Checking a proposed bound for six Pauli strings on three qubits

Each site has a spin ½ with Pauli matrices X, Y, Z, and a string is a product of these. A bound on the lowest eigenvalue E₀ is claimed by adding the numbered lines. Is the proof sound, and is the claim true?
  (a) H = 2X₁ − 2Z₁ − 2Y₁Y₂ − 2X₂X₃ + 2Z₂Z₃ + 3Z₁X₂Z₃
    (1) 2X₁ − 2Z₁ − 2Y₁Y₂ ≥ −2√3, as these anticommute
    (2) −2X₂X₃ ≥ −2
    (3) 3Z₁X₂Z₃ + 2Z₂Z₃ ≥ −√13, as these anticommute
    Claim: E₀ ≥ −2 − 2√3 − √13
  (b) H = −4X₁ + 3Z₁ − Y₁Y₂ + 3X₂X₃ − 2Z₂Z₃ − 3Z₁X₂Z₃
    (1) −4X₁ + 3Z₁ − Y₁Y₂ ≥ −4, as when one string is ±1 the rest have mean 0
    (2) 3X₂X₃ − 3Z₁X₂Z₃ ≥ −3, as when one string is ±1 the rest have mean 0
    (3) −2Z₂Z₃ ≥ −2
    Claim: E₀ ≥ −9
  (c) H = −2X₁ − Z₁ + 2Y₁Y₂ − 2X₂X₃ − 2Z₂Z₃ − 2Z₁X₂Z₃
    (1) −2X₁ + 2Y₁Y₂ ≥ −2√2, as these anticommute
    (2) −2X₂X₃ ≥ −2
    (3) −2Z₁X₂Z₃ − 2Z₂Z₃ ≥ −2√2, as these anticommute
    Claim: E₀ ≥ −2 − 4√2

Proved bounds are rounded outwards (lower ones down, upper ones up). Percentages come from the rounded numbers as printed.

(a) Line by line:
(1) (2X₁ − 2Z₁ − 2Y₁Y₂)² = 12, so the minimum is −2√3.
(2) (−2X₂X₃)² = 4, so the minimum is −2.
(3) (3Z₁X₂Z₃ + 2Z₂Z₃)² = 13, so the minimum is −√13.
The left sides add up to H. So the proof is sound, and E₀ ≥ −2 − 2√3 − √13 ≥ −9.0697.

For an upper bound, take the state (unnormalized, with Z = 1 on ↑):
  2|↑↑↑⟩ − 6|↑↑↓⟩ − 6|↑↓↑⟩ − 2|↑↓↓⟩ − |↓↑↑⟩ + |↓↑↓⟩ + |↓↓↑⟩ + |↓↓↓⟩ on sites 1, 2 and 3, with ⟨X₁⟩ = −8/21, ⟨Z₁⟩ = 19/21, ⟨Y₁Y₂⟩ = 4/21, ⟨X₂X₃⟩ = 16/21, ⟨Z₂Z₃⟩ = −16/21, ⟨Z₁X₂Z₃⟩ = −11/21
This gives ⟨H⟩ = 2·(−8/21) − 2·(19/21) − 2·(4/21) − 2·(16/21) + 2·(−16/21) + 3·(−11/21) = −53/7 ≤ −7.5714.

Hence −9.0697 ≤ E₀ ≤ −7.5714, a gap of 20% of the trial energy's depth below the spectrum's mean (at 0). Numerically (uncertified) E₀ ≈ −7.5760, so the lower bound has over 99% of the slack.

(b) Line by line:
(1) (−4X₁ + 3Z₁ − Y₁Y₂)² = 26, so the minimum is −√26, not −4. It is reached where no one string is ±1.
(2) (3X₂X₃ − 3Z₁X₂Z₃)² = 18, so the minimum is −3√2, not −3. It is reached where no one string is ±1.
(3) (−2Z₂Z₃)² = 4, so the minimum is −2.
The left sides add up to H. With lines (1) and (2) corrected, the argument proves only E₀ ≥ −√26 − 3√2 − 2 = −2 − 3√2 − √26 ≥ −11.3417, against the claimed −9.

For an upper bound, start from the state with X₁ = Z₂Z₃ = 1, X₂X₃ = −1. With c = cos θ and s = sin θ, U = exp(iθG/2) has U†PU = cP + i·sPG if P anticommutes with G. Apply U in turn for
  G = Y₁, c₁ = 4/5, s₁ = −3/5
  G = Z₁Y₃, c₂ = 12/13, s₂ = −5/13
Only products of the fixed strings have nonzero means in the starting state, so ⟨X₁⟩ = c₁c₂ = 48/65, ⟨Z₁⟩ = s₁ = −3/5, ⟨Y₁Y₂⟩ = −c₁s₂ = 4/13, ⟨X₂X₃⟩ = −c₂ = −12/13, ⟨Z₂Z₃⟩ = c₂ = 12/13, ⟨Z₁X₂Z₃⟩ = −s₂ = 5/13. This gives ⟨H⟩ = −4·(48/65) + 3·(−3/5) − 4/13 + 3·(−12/13) − 2·(12/13) − 3·(5/13) = −704/65 ≤ −10.8307. That is below the claimed bound, so the claim is false.

Hence −11.3417 ≤ E₀ ≤ −10.8307, a gap of 4.7% of the trial energy's depth below the spectrum's mean (at 0). Numerically E₀ ≈ −10.8532, so the lower bound has 96% of the slack.

(c) Line by line:
(1) (−2X₁ + 2Y₁Y₂)² = 8, so the minimum is −2√2.
(2) (−2X₂X₃)² = 4, so the minimum is −2.
(3) (−2Z₁X₂Z₃ − 2Z₂Z₃)² = 8, so the minimum is −2√2.
The left sides add up to H − (−Z₁), not to H. With the missing term bounded by its size, the argument proves only E₀ ≥ −2√2 − 2 − 2√2 − 1 = −3 − 4√2 ≥ −8.6569, against the claimed −2 − 4√2 ≈ −7.6569.

For an upper bound, take the state:
  7|↑↑↑⟩ − |↑↑↓⟩ + |↑↓↑⟩ + 7|↑↓↓⟩ + 3|↓↑↑⟩ − |↓↑↓⟩ + |↓↓↑⟩ + 3|↓↓↓⟩ on sites 1, 2 and 3, with ⟨X₁⟩ = 11/15, ⟨Z₁⟩ = 2/3, ⟨Y₁Y₂⟩ = −2/15, ⟨X₂X₃⟩ = ⟨Z₂Z₃⟩ = 14/15, ⟨Z₁X₂Z₃⟩ = 2/15
This gives ⟨H⟩ = −2·(11/15) − 2/3 + 2·(−2/15) − 2·(14/15) − 2·(14/15) − 2·(2/15) = −32/5 = −6.4. That does not contradict the claim.

On any set of mutually anticommuting strings P, Σ⟨P⟩² ≤ 1, because the operator Σ⟨P⟩P has the mean Σ⟨P⟩² and squares to that same number. These inequalities can be added with weights. The weighted sets
  2 × {X₁, Z₁, Y₁Y₂}
  1 × {Y₁Y₂, X₂X₃}
  1 × {X₂X₃, Z₁X₂Z₃}
  2 × {Z₂Z₃, Z₁X₂Z₃}
add up to 2⟨X₁⟩² + 2⟨Z₁⟩² + 3⟨Y₁Y₂⟩² + 2⟨X₂X₃⟩² + 2⟨Z₂Z₃⟩² + 3⟨Z₁X₂Z₃⟩² ≤ 6. By Cauchy–Schwarz, with each squared coupling divided by its coefficient in that sum,
  ⟨H⟩² ≤ 6·(4/2 + 1/2 + 4/3 + 4/2 + 4/2 + 4/3) = 55,
so E₀ ≥ −√55 ≥ −7.4162. The claim is true, though its proof was not sound.

Hence −7.4162 ≤ E₀ ≤ −6.4, a gap of 16% of the trial energy's depth below the spectrum's mean (at 0). Numerically E₀ ≈ −6.4031, so the lower bound has over 99% of the slack.